Bounds on BeHeH⁵⁺ (equilateral triangle, R = 1 bohr) carried over from other molecules

Two electrons move in the continuum around fixed nuclei: Be, He and H form an equilateral triangle of side R, where R = 1. In atomic units Ĥ = h₁ + h₂ + 1/r₁₂, with h = −∇²/2 − 4/r_Be − 2/r_He − 1/r_H. Energies omit the nuclear repulsion, 2/1 + 4/1 + 8/1 = 14. The point group is Cs, with Be at (0.38, 0, 0), He at (−0.57, 0.33, 0) and H at (−0.38, −0.65, 0). How well do certified results for other charges and sizes bound the energy E of its lowest singlet and triplet, with no new integral?

Bounds are rounded outwards (lower ones down, upper ones up), with L/κ and its weighted sum rounded down. Percentages come from the printed numbers.

Let another molecule have the certified lower bound L, and fit on some of these centres when enlarged κ times. Scaling gives κT − ΣZ/r + 1/r₁₂ ≥ L/κ with its charges Z, where T is the kinetic energy. From a library of solved molecules of comparable charge and size, a linear program picks some, with weights w that use no more repulsion than Ĥ has (Σw ≤ 1), and leave a share t = 1 − Σwκ ≥ 0 of T. If charges totalling z are still missing, they and tT are bounded like a hydrogenic atom, which costs z²/t for singlets and 5z²/(8t) for triplets. Then E is at least Σ wL/κ less that cost. Each row names a molecule, its charges and the centres that it is put on, and κ is the first two centres' distance here over that in the molecule (rounded up if irrational).

singlets of diatomics | L | κ | Z at Be | Z at He | Z at H | L/κ | w
LiHe³⁺ (3, 2) on Be, He | −10.109 | 1/1.5 = 2/3 | 3 | 2 | 0 | −15.164 | 2/3
CB⁹⁺ (6, 5) on Be, He | −51.191 | 1/0.6 = 5/3 | 6 | 5 | 0 | −30.715 | 2/15
CB⁹⁺ (6, 5) on Be, H | −51.191 | 1/0.6 = 5/3 | 6 | 0 | 5 | −30.715 | 0.2
weighted sum |  | 1 | 4 | 2 | 1 | −20.3477 | 1

No charge is missing, so E ≥ −20.3477.

singlets of up to three centres | L | κ | Z at Be | Z at He | Z at H | L/κ | w
LiHe³⁺ (3, 2) on Be, He | −10.109 | 1/1.5 = 2/3 | 3 | 2 | 0 | −15.164 | 0.1875
LiH₂³⁺ (3, 1, 1) on Be, He, H | −10.581 | 1/1.25 = 0.8 | 3 | 1 | 1 | −13.227 | 0.3125
BHe₂⁷⁺ (5, 2, 2) on Be, He, H | −32.353 | 1/0.8 = 1.25 | 5 | 2 | 2 | −25.883 | 0.1875
BLiH⁷⁺ (5, 3, 1) on Be, He, H | −32.473 | 1/0.8 = 1.25 | 5 | 3 | 1 | −25.979 | 0.3125
weighted sum |  | 1 | 4 | 2 | 1 | −19.9482 | 1

No charge is missing, so E ≥ −19.9482. From above, the library's best singlet trial function for this shape, that of BLiH⁷⁺ (5, 3, 1) on Be, He, H, with κ = 1.25, has T ≤ 21.072, 1/r₁₂ ≤ 2.671 and Σ1/r ≥ 8.983 at Be, 2.889 at He and 2.625 at H, so E ≤ 21.072/1.25² + (2.671 − 4·8.983 − 2·2.889 − 2.625)/1.25 ≤ −19.845.

triplets of diatomics | L | κ | Z at Be | Z at He | Z at H | L/κ | w
LiHe³⁺ (3, 2) on Be, He | −9.062 | 1/1.5 = 2/3 | 3 | 2 | 0 | −13.593 | 2/3
CB⁹⁺ (6, 5) on Be, He | −46.157 | 1/0.6 = 5/3 | 6 | 5 | 0 | −27.695 | 2/15
CB⁹⁺ (6, 5) on Be, H | −46.157 | 1/0.6 = 5/3 | 6 | 0 | 5 | −27.695 | 0.2
weighted sum |  | 1 | 4 | 2 | 1 | −18.2937 | 1

No charge is missing, so E ≥ −18.2937.

triplets of up to three centres | L | κ | Z at Be | Z at He | Z at H | L/κ | w
BHe⁵⁺ (5, 2) on Be, He | −20.888 | 1/0.8 = 1.25 | 5 | 2 | 0 | −16.711 | 1/6
LiHeH⁴⁺ (3, 2, 1) on Be, He, H | −11.069 | 1/1.25 = 0.8 | 3 | 2 | 1 | −13.837 | 5/9
BHe₂⁷⁺ (5, 2, 2) on Be, He, H | −26.470 | 1/0.8 = 1.25 | 5 | 2 | 2 | −21.176 | 1/6
CHeH⁷⁺ (6, 2, 1) on Be, He, H | −30.461 | 1/0.8 = 1.25 | 6 | 2 | 1 | −24.369 | 1/9
weighted sum |  | 1 | 4 | 2 | 1 | −16.7094 | 1

No charge is missing, so E ≥ −16.7094. From above, the library's best triplet trial function for this shape, that of BLiH⁷⁺ (5, 3, 1) on Be, He, H, with κ = 1.25, has T ≤ 19.759, 1/r₁₂ ≤ 1.243 and Σ1/r ≥ 6.463 at Be, 4.564 at He and 2.612 at H, so E ≤ 19.759/1.25² + (1.243 − 4·6.463 − 2·4.564 − 2.612)/1.25 ≤ −16.433.

Solving this system directly shows the losses. In brackets is each bound's distance from the direct upper bound, relative to the ionization energy (the ion's ground energy, from a separate trial function, less this level's upper bound: −11.076 + 19.870 = 8.794 for ¹A′, −11.076 + 16.518 = 5.442 for ³A′):

spin | direct enclosure | direct, without electron repulsion | carried lower bounds | carried upper bound
singlet | [−19.8709126, −19.8708726] | −22.166 (26%) | −20.3477 (5.4%), −19.9482 (0.88%) | −19.845 (0.29%)
triplet | [−16.518608, −16.518231] | −17.532 (19%) | −18.2937 (33%), −16.7094 (3.5%) | −16.433 (1.6%)

The carried bounds alone put the triplet at least 3.1356 above the singlet.